Young-diagram inequalities for the SU(3) chain of linked isosceles triangles

For each n ∈ ℤ, the sites aₙ, bₙ and cₙ have three states (colours), P swaps two sites, and

H = Σₙ [P(aₙ, bₙ) + P(bₙ, cₙ) + 2 P(aₙ, cₙ) − P(cₙ, aₙ₊₁)].

Bound the ground-state energy per cell, e, in exact rationals.

Bounds and percentage ranges are rounded outwards (lower ends down, upper ends up), but values after ≈ are rounded to the nearest. The gap and percentages come from the printed bounds.

Averaged over n, let x = ⟨P(aₙ, bₙ) + P(bₙ, cₙ)⟩/2, y = ⟨P(aₙ, cₙ)⟩ and z = ⟨P(cₙ, aₙ₊₁)⟩, so that e = 2x + 2y − z. A block here is two groups of sites, with one coupling inside each and one between them. The sum P(A) of all swaps in a group equals Σ(column − row) over the boxes of its Young diagram, which has at most three rows and is written by row lengths. The swaps across are P(A; B) = P(A ∪ B) − P(A) − P(B), and α⊗β → γ gives the diagrams of A, B and A ∪ B. A block's lowest level, averaged over its images under the lattice's symmetries, is a linear inequality on the means, and a linear program combines these.

Single bonds give x ≥ −1, y ≥ −1 and z ≤ 1, so e ≥ −2 − 2 − 1 = −5. Such blocks of three, four, five or six gain nothing in x, y and z alone.

All two-group blocks of up to six among seven consecutive sites (ordered a₁, b₁, c₁, a₂, …), with 12 unknowns, stay at −5.

From above, take products of antisymmetrized blocks. A swap is −1 inside one, and between blocks its mean is the chance of equal colours. Periods of 1, 2, 3 and 4 cells were searched.
- Single sites, repeated every two cells: give colour 1 to a₁, c₂, colour 2 to b₁, b₂ and colour 3 to c₁, a₂. Then x = 0, y = 0 and z = 1, so e ≤ −1.
- Pairs, repeated every cell: antisymmetrize a₁c₁ in colours {1, 2}; give colour 3 to b₁. Then x = 0, y = −1 and z = 1/2, so e ≤ −5/2 = −2.5.
- Up to three sites, repeated every cell: antisymmetrize a₁b₁c₁ in a singlet. Then x = −1, y = −1 and z = 1/3, so e ≤ −13/3 ≈ −4.3333.

Numerically, weighted clusters of 9 sites certify e ≥ −4.42722 (0.9 s for the best cluster tried), and a matrix-product state of bond dimension 32 certifies e ≤ −4.42635 (2 s). The gap between the rational bounds −5 and −13/3 is 0.667, about 12% of the best upper bound's depth below the infinite-temperature energy of 1. By the numerical bounds, the rational lower bound's own error is 85 to 87% of that gap.

The matrix-product state has x = −0.983, y = −0.974 and z = 0.512 (uncertified). Its excess over −5 is the sum of each inequality's slack times its multiplier:

inequality | slack | multiplier | product
x ≥ −1 | 0.017 | 2 | 0.034
y ≥ −1 | 0.026 | 2 | 0.052
z ≤ 1 | 0.488 | 1 | 0.488

These products, from the rounded means, add up to 0.574.